When does the finite-range well √r (1 − r²)² first bind in the d wave? Pointwise and averaged bounds

Take H = −∇² − g v(r) (ħ = 1, mass ½) in the continuum in three dimensions, with v(r) = √r (1 − r²)² for r < 1 and v = 0 beyond. Bound states with ℓ = 2 appear at g = g₁, g₂, …. Write the radial function at zero energy as r²f, and bound g₁ by iterating from f₀ = 1 − 5r²/7. Compare the start 1 − 5r⁴/9, and the case of ℓ = 3.

Bounds are rounded outwards (lower ones down, upper ones up), and Temple's parameter ρ is rounded down. Errors and gaps come from the printed numbers.

Let h = Gf be the bounded solution of −h″ − 6h′/r = v f on r ≤ 1 with h′(1) = −5h(1), which joins on to the radial function 1/r³ outside. G has a positive kernel and eigenvalues 1/gⱼ, so g₁ lies between the extremes of f/Gf for any positive f (Collatz–Wielandt). Put fₙ₊₁ = Gfₙ.

v f₀ = √r − 19r^(5/2)/7 + 17r^(9/2)/7 − 5r^(13/2)/7
f₁ = 6016/348075 − 4r^(5/2)/75 + 4r^(9/2)/63 − 68r^(13/2)/2093 + 20r^(17/2)/3213
f₀/f₁ has an interior minimum just above 57 at r ≈ 0.034, and has its maximum (2/7)/(128/108675) = 15525/64 ≈ 242.58 at r = 1. Then f₂, f₃ and f₄ are found in the same way, but not written out.

G is symmetric, so aᵢ₊ⱼ = ∫₀¹ r⁶ v fᵢ fⱼ dr depends only on i + j, and each aₖ/aₖ₊₁ is a Rayleigh quotient above g₁.
a₀ = 2/15 − 48/133 + 428/1127 − 80/441 + 50/1519 = 110848/29871135 ≈ 0.003710873
a₁ = 84613/2635912125 ≈ 0.00003210008, a₀/a₁ ≈ 115.6032
a₂ ≈ 3.040627×10⁻⁷, a₁/a₂ ≈ 105.5706
a₃ ≈ 2.962695×10⁻⁹, a₂/a₃ ≈ 102.6304
a₄ ≈ 2.915278×10⁻¹¹, a₃/a₄ ≈ 101.6265

Temple's inequality needs a number ρ ≤ g₂. Here Tr G = ∫₀¹ r v dr/5 = 64/2925 ≈ 0.021880, so g₁ ≤ a₁/a₂ ≤ 105.6 gives g₂ ≥ 1/(64/2925 − 1/105.6) ≥ 80.5, which is no use, being below g₁. Likewise Tr G² = 883712/7381749375 ≈ 0.00011972 gives g₂ ≥ 182. With ρ = 182, g₁ ≥ (ρaₖ₊₁ − aₖ)/(ρaₖ₊₂ − aₖ₊₁) if the numerator is positive, and k = 0 gives about 0.00213134/0.0000232393. The row for fₙ gives the extremes of fₙ₋₁/fₙ, and then Temple's lower and Rayleigh's upper bound from the unrounded moments up to a₂ₙ, each pair with its relative gap.

iterate | least ratio | greatest | gap/g₁ | Temple | Rayleigh | gap/g₁
f₁ | 57 | 243 | 184% | 91.7 | 105.6 | 14%
f₂ | 79 | 123 | 44% | 100.35 | 101.63 | 1.3%
f₃ | 90 | 107.5 | 17% | 100.952 | 101.124 | 0.17%
f₄ | 96.6 | 103.3 | 6.6% | 101.026 | 101.052 | 0.026%

A validated node count gives 101.0386 < g₁ < 101.0387, and g₂ ≈ 261.0. Measured from the middle of that interval, the last step divided the least ratio's error by 2.5 and Rayleigh's by 6.4. Knowing g₂ ≥ 260 would raise Temple's bound at f₂ to 100.982, and cut its error from 0.68% to 0.056%.

Starting instead from f₀ = 1 − 5r⁴/9:
v f₀ = √r − 2r^(5/2) + 4r^(9/2)/9 + 10r^(13/2)/9 − 5r^(17/2)/9
f₁ = 21248/1044225 − 4r^(5/2)/75 + 8r^(9/2)/171 − 16r^(13/2)/2691 − 40r^(17/2)/4131 + 20r^(21/2)/5859
f₀/f₁ has its minimum 1/(21248/1044225) = 1044225/21248 ≈ 49.145 at r = 0, and has its maximum (4/9)/(130304/82298025) = 9144225/32576 ≈ 280.70 at r = 1. Then f₂ is found in the same way, but not written out.
a₀ = 2/15 − 4/19 − 2/207 + 40/243 − 130/2511 − 20/567 + 50/3159 = 3263488/499274685 ≈ 0.006536458
a₁ ≈ 0.00005355605, a₀/a₁ ≈ 122.0489
a₂ ≈ 4.985314×10⁻⁷, a₁/a₂ ≈ 107.4276
So a₁/a₂ gives g₁ ≤ 107.5, an error of 6.4% instead of 4.5%, and f₁/f₂ lies between 75 and 128, a gap of 52% instead of 44%.

For ℓ = 3, the radial function is r³f, −h″ − 8h′/r = v f with h′(1) = −7h(1), and aᵢ₊ⱼ = ∫₀¹ r⁸ v fᵢ fⱼ dr. From f₀ = 1 − 7r²/9:
v f₀ = √r − 25r^(5/2)/9 + 23r^(9/2)/9 − 7r^(13/2)/9
f₁ = 7552/626535 − 4r^(5/2)/95 + 100r^(9/2)/1863 − 92r^(13/2)/3159 + 28r^(17/2)/4743
f₀/f₁ has an interior minimum just above 82 at r ≈ 0.032, and has its maximum (2/9)/(9344/23043447) = 2560383/4672 ≈ 548.03 at r = 1. Then f₂ is found in the same way, but not written out.
a₀ = 2/19 − 64/207 + 764/2187 − 448/2511 + 14/405 = 233216/148136445 ≈ 0.001574332
a₁ ≈ 7.3110637×10⁻⁶, a₀/a₁ = 646474752/3002173 ≈ 215.3356
a₂ ≈ 3.9017757×10⁻⁸, a₁/a₂ ≈ 187.3779
a₃ ≈ 2.1900107×10⁻¹⁰, a₂/a₃ ≈ 178.1624
a₄ ≈ 1.2547671×10⁻¹², a₃/a₄ ≈ 174.5352
Tr G³ ≈ 2.2294×10⁻⁷ and g₁ ≤ a₁/a₂ ≤ 187.4 allow ρ = 241. Temple's quotient at f₂ is about (1.37615×10⁻⁸)/(8.33978×10⁻¹¹), so the moments give 165.0 ≤ g₁ ≤ 174.6, while f₁/f₂ lies between 118 and 235. These gaps are 5.6% and 68% of the node count's g₁ ≈ 171.7.